Twelve impenetrable particles of unequal masses

Point particles of masses 1, 6, 4, 1, 6, 1, 1, 4, 4, 4, 4 and 6 keep that order in a hard box of length 1. H = −Σ(1/mᵢ)∂ᵢ², and ψ vanishes at every contact, so this is a billiard in a 12-simplex. Bound its ground energy E, in units of π².

Bounds are rounded outwards (lower ones down, upper ones up). Percentages come from the printed bounds.

Equal masses m are free fermions with E = 650/m, and adding mass lowers E, so 325/3 ≤ E ≤ 650.

Let s₀, …, s₁₂ be the gaps. Their product φ is positive, and its local energy Hφ/φ, whose minimum is a lower bound (Barta), is 2/(s₀s₁) + 1/(3s₁s₂) + 1/(2s₂s₃) + 2/(s₃s₄) + 1/(3s₄s₅) + 2/(s₅s₆) + 2/(s₆s₇) + 1/(2s₇s₈) + 1/(2s₈s₉) + 1/(2s₉s₁₀) + 1/(2s₁₀s₁₁) + 1/(3s₁₁s₁₂). Apply AM–GM with the weights (8, 2, 3, 7, 2, 6, 6, 3, 4, 3, 3, 4)/51. The resulting monomial is least at s = (8, 10, 5, 10, 9, 8, 12, 9, 7, 7, 6, 7, 4)/102, so π²E ≥ 8×51³/(4⁴·5⁵·6¹⁸·7²⁸·8²⁴·9¹⁸·10²⁰·12²⁸·16⁴·24⁴)^(1/51), or E ≥ 169.0.

Dropping the kinetic energy of every (k + 1)-th particle turns it into a wall that may stand anywhere. A block between walls costs e/length², and by Hölder the blocks together cost at least (Σ∛e)³. Unequal blocks are triangles and tetrahedra, certified by finite elements. Their e and all cube roots are rounded down.

k | frozen particles | blocks' masses and e | cost
1 | 1, 3, 5, 7, 9, 11 | (6) 1/6; (1) 1; (1) 1; (4) 1/4; (4) 1/4; (6) 1/6 | (0.550 + 1 + 1 + 0.629 + 0.629 + 0.550)³ ≥ 82.76
1 | 2, 4, 6, 8, 10, 12 | (1) 1; (4) 1/4; (6) 1/6; (1) 1; (4) 1/4; (4) 1/4 | (1 + 0.629 + 0.550 + 1 + 0.629 + 0.629)³ ≥ 87.35
2 | 1, 4, 7, 10 | (6, 4) 1.031; (6, 1) 2.475; (4, 4) 5/4; (4, 6) 1.031 | (1.010 + 1.352 + 1.077 + 1.010)³ ≥ 88.06
2 | 2, 5, 8, 11 | (1) 1; (4, 1) 2.812; (1, 1) 5; (4, 4) 5/4; (6) 1/6 | (1 + 1.411 + 1.709 + 1.077 + 0.550)³ ≥ 189.8
2 | 3, 6, 9, 12 | (1, 6) 2.475; (1, 6) 2.475; (1, 4) 2.812; (4, 4) 5/4 | (1.352 + 1.352 + 1.411 + 1.077)³ ≥ 139.9
3 | 1, 5, 9 | (6, 4, 1) 5.678; (1, 1, 4) 9.474; (4, 4, 6) 3.062 | (1.784 + 2.115 + 1.452)³ ≥ 153.2
3 | 2, 6, 10 | (1) 1; (4, 1, 6) 5.466; (1, 4, 4) 6.327; (4, 6) 1.031 | (1 + 1.761 + 1.849 + 1.010)³ ≥ 177.5
3 | 3, 7, 11 | (1, 6) 2.475; (1, 6, 1) 9.806; (4, 4, 4) 7/2; (6) 1/6 | (1.352 + 2.140 + 1.518 + 0.550)³ ≥ 171.8
3 | 4, 8, 12 | (1, 6, 4) 5.857; (6, 1, 1) 8.718; (4, 4, 4) 7/2 | (1.802 + 2.058 + 1.518)³ ≥ 155.5

Each particle moves in k of its k + 1 rows, so E ≥ 82.76 + 87.35 ≥ 170.1, E ≥ (88.06 + 189.8 + 139.9)/2 ≥ 208.8 and E ≥ (153.2 + 177.5 + 171.8 + 155.5)/3 ≥ 219.3. From above, try Πsᵃ, with a power a for each gap.

gap | adjacent Σ1/m | a | Σ(1/m)/(2a − 1) | mean s
s₀ | 1 | 3/2 | 1/2 | 4/52 = 0.077
s₁ | 1 + 1/6 = 7/6 | 7/4 | 7/15 | 4.5/52 = 0.087
s₂ | 1/6 + 1/4 = 5/12 | 5/4 | 5/18 | 3.5/52 = 0.067
s₃ | 1/4 + 1 = 5/4 | 7/4 | 1/2 | 4.5/52 = 0.087
s₄ | 1 + 1/6 = 7/6 | 7/4 | 7/15 | 4.5/52 = 0.087
s₅ | 1/6 + 1 = 7/6 | 7/4 | 7/15 | 4.5/52 = 0.087
s₆ | 1 + 1 = 2 | 2 | 2/3 | 5/52 = 0.096
s₇ | 1 + 1/4 = 5/4 | 7/4 | 1/2 | 4.5/52 = 0.087
s₈ | 1/4 + 1/4 = 1/2 | 5/4 | 1/3 | 3.5/52 = 0.067
s₉ | 1/4 + 1/4 = 1/2 | 5/4 | 1/3 | 3.5/52 = 0.067
s₁₀ | 1/4 + 1/4 = 1/2 | 5/4 | 1/3 | 3.5/52 = 0.067
s₁₁ | 1/4 + 1/6 = 5/12 | 5/4 | 5/18 | 3.5/52 = 0.067
s₁₂ | 1/6 | 1 | 1/6 | 3/52 = 0.058

With Σ(2a + 1) = 52 and the fourth column's sum, Dirichlet's integral gives π²E ≤ 51×50×(238/45)/4. A polynomial factor improves on it:

degree | terms | E ≤ | excess over 219.3 | time
0 | 1 | 341.7 | 56% | 9 ms
1 | 13 | 335.7 | 53% | 10 ms
2 | 91 | 309.2 | 41% | 30 ms
3 | 455 | 300.7 | 37% | 0.7 s

So 219.3 ≤ E ≤ 300.7, where the lower bound is that of k = 3. The last trial state has the mean gaps (0.081, 0.086, 0.063, 0.089, 0.087, 0.089, 0.105, 0.091, 0.067, 0.066, 0.066, 0.062, 0.048).